Electrons at fillings 2/11, 1/3 and 4/9 of a Landau level that is 90% n = 1 and 10% n = 0, with Yukawa repulsion

Spin-polarized electrons on the infinite plane are confined to a Landau level that is 90% n = 1 and 10% n = 0, with ν particles per flux quantum. Lengths are in magnetic lengths ℓ, and energies in e²/ℓ. The pair potential is v(r) = exp(−0.2r)/r, with transform v̂(k) = 2π/√(k² + 0.04). The level's form factor is F = 1 − (9/20)x, with x = k². We bound ε, the least interaction energy per particle less the uniform mean field, in this projected model.

Bounds are rounded outwards: lower ones and their terms down, and upper ones (the trial states' energies) up. Gaps and percentages come from the printed numbers.

The guiding centres Rⱼ have a structure factor s = ⟨|Σⱼ exp(ik·Rⱼ)|²⟩/N ≥ 0, averaged over angles and without the mean density's peak. Write x = k² and [f] = ∫s f exp(−x/2) dx. A particle has on average aₘ = 2ν − 2(−1)ᵐ + [Lₘ] ≥ 0 partners of relative angular momentum m, with Laguerre's Lₘ(x). The statistics make aₘ = 0 for even m. With U = (1 − (9/20)x)² v̂/(4π), ε = ε₀ + [U]/2, where ε₀ = −½∫U exp(−x/2) dx = −0.36139, rounded down. Since s ≥ 0, any W ≤ U has [W] ≤ [U]. A certificate is a W whose moment the constraints bound from below. Interval arithmetic proves each inequality for all x > 0.

Those are the pair constraints. For three-fermion operators O, ⟨O†O + OO†⟩ ≥ 0 gives matrix conditions on the same unknowns. T2 is for a pair with odd m and a hole with angular momentum j about it, up to some m + j. Its diagonal is aₘ/4 + [ψ] ≥ 1, where ψ = 2(i!/(i + l)!) xˡ Lᵢ⁽ˡ⁾(x)² exp(−x/2), i = min(m, j) and l = |m − j|. T1 is for three particles, up to some total angular momentum, and starts with 3a₁ + a₃ ≥ 16 − 16/(3ν).

ν = 2/11.
W = 0.18L₀ + 0.07L₁ + 0.103L₂ + 0.021L₃ = 0.374 − 0.339x + 0.166x²/2 − 0.021x³/6 ≤ U

x | 0.5 | 1 | 1.7 | 4 | 7.5 | 10 | 15
U | 0.4087 | 0.1483 | 0.0209 | 0.1592 | 1.027 | 1.933 | 4.263
W | 0.2248 | 0.1145 | 0.0204 | 0.1220 | 1.024 | 1.784 | 2.152

So [W] = 0.384 − 0.748ν + 0.07a₁ + 0.021a₃, and ε ≥ −0.36139 + 0.12400 = −0.23739.

ν = 1/3. Use T2 for m = 1 and j = 2, with ψ = x(2 − x)² exp(−x/2). The optimum with pair constraints alone violates it, with a₁/4 + [ψ] = 0.767.
W = 0.1037L₀ + 0.028L₁ + 0.0719L₂ + 0.0057L₃ + 0.024ψ = 0.2093 − 0.1889x + 0.089x²/2 − 0.0057x³/6 + 0.024ψ ≤ U

x | 0.5 | 1 | 2.4 | 4 | 5.7 | 12.5
U | 0.4087 | 0.1483 | 0.0020 | 0.1592 | 0.5111 | 3.020
W | 0.1469 | 0.0785 | 0.0019 | 0.1569 | 0.5108 | 3.010

So [W] = 0.3078 − 0.4186ν + 0.022a₁ + 0.0057a₃ + 0.024(a₁/4 + [ψ] − 1), and ε ≥ −0.36139 + 0.08413 = −0.27726.

ν = 4/9. Use T2 for m = 1 and j = 2, with ψ = x(2 − x)² exp(−x/2). The optimum with pair constraints alone violates it, with a₁/4 + [ψ] = 0.727.
W = 0.1205L₀ + 0.03385L₁ + 0.0807L₂ + 0.0103L₃ + 0.0118ψ = 0.24535 − 0.22615x + 0.1116x²/2 − 0.0103x³/6 + 0.0118ψ ≤ U

x | 0.5 | 1 | 2.2 | 4 | 7.5 | 10 | 15
U | 0.4087 | 0.1483 | 0.00003 | 0.1592 | 1.027 | 1.933 | 4.263
W | 0.1563 | 0.0804 | −0.00004 | 0.1492 | 1.027 | 1.898 | 3.631

So [W] ≥ 0.14901 + 0.0118(a₁/4 + [ψ] − 1) + 0.0103(3a₁ + a₃ − 4), and ε ≥ −0.36139 + 0.07450 = −0.28689.

Upper bounds come from Hartree–Fock states. Uniform occupation gives νε₀, and each density wave adds its direct energy less its exchange. Laughlin's 1/p state has aₘ = 0 for m < p, so its energy is at most the largest that the constraints then allow. One crystal that converged poorly is left out.

State | ν = 2/11 | ν = 1/3 | ν = 4/9
uniform occupation | −0.0657 | −0.1204 | −0.1606
stripes | −0.1729 (period 5.3) | −0.2254 (period 4.8) | −0.2514 (period 4.7)
triangular Wigner crystal | −0.2053 | −0.2418 | −0.2555
Laughlin fluid | −0.0289 (1/5 with quasiholes) | −0.1096 (1/3) | –
triangular crystal of 2-particle bubbles | – | −0.2261 | −0.2564
triangular crystal of 3-particle bubbles | – | −0.1898 | −0.2409
domains of Laughlin's 1/3 and 2/3 | – | – | −0.0336

Optimized lower bounds follow, first from the pair constraints up to a given m, and last with one group of them left out.

Constraints | ν = 2/11 | ν = 1/3 | ν = 4/9 | Time
s ≥ 0 alone | −0.3614 | −0.3614 | −0.3614 | –
m ≤ 1 | −0.3614 | −0.3614 | −0.3614 | 0.03 s
m ≤ 3 | −0.2367 | −0.2807 | −0.2971 | 0.04 s
m ≤ 5 | −0.2227 | −0.2807 | −0.2947 | 0.04 s
m ≤ 7 | −0.2199 | −0.2807 | −0.2947 | 0.06 s
m ≤ 11 | −0.2195 | −0.2791 | −0.2932 | 0.06 s
m ≤ 15 | −0.2195 | −0.2783 | −0.2928 | 0.09 s
m ≤ 19 | −0.2193 | −0.2783 | −0.2928 | 0.1 s
pairs and T1 to 15 | −0.2193 | −0.2783 | −0.2832 | 0.2 s
pairs and T2 to 4 | −0.2193 | −0.2750 | −0.2904 | 0.1 s
pairs and T2 to 10 | −0.2192 | −0.2655 | −0.2817 | 0.3 s
pairs and T1 to 15 and T2 to 16 | −0.2187 | −0.2632 | −0.2793 | 1.1 s
m ≤ 19 without the statistics' zeros | −0.2195 | −0.2800 | −0.2967 | –
m ≤ 19 without aₘ ≥ 0 | −0.2604 | −0.2791 | −0.2928 | –

With gaps relative to the best trial state's gain over uniform occupation:
At ν = 2/11, −0.2187 ≤ ε ≤ −0.2053 (9.6%); T1 and T2 close 4.3% of the gap that pairs leave.
At ν = 1/3, −0.2632 ≤ ε ≤ −0.2418 (18%); T1 and T2 close 41% of the gap that pairs leave.
At ν = 4/9, −0.2793 ≤ ε ≤ −0.2564 (24%); T1 and T2 close 37% of the gap that pairs leave.

The first amplitudes at the relaxations' optima are uncertified, and 0 means under 0.0005.

m | 1 | 3 | 5 | 7
pseudopotential Vₘ | 0.290 | 0.172 | 0.102 | 0.0721
ν = 2/11: aₘ with pair constraints | 0 | 0 | 0 | 0
with T1 and T2 | 0 | 0 | 0 | 0.58
in the best trial state | 0.01 | 0.09 | 0.46 | 1.09
ν = 1/3: aₘ with pair constraints | 0.12 | 0 | 5.10 | 1.19
with T1 and T2 | 0.05 | 1.32 | 2.49 | 1.41
in the best trial state | 0.28 | 1.40 | 2.08 | 1.52
ν = 4/9: aₘ with pair constraints | 0.89 | 0.29 | 5.13 | 1.70
with T1 and T2 | 0.80 | 1.60 | 2.56 | 1.68
in the best trial state | 1.26 | 1.22 | 1.97 | 2.29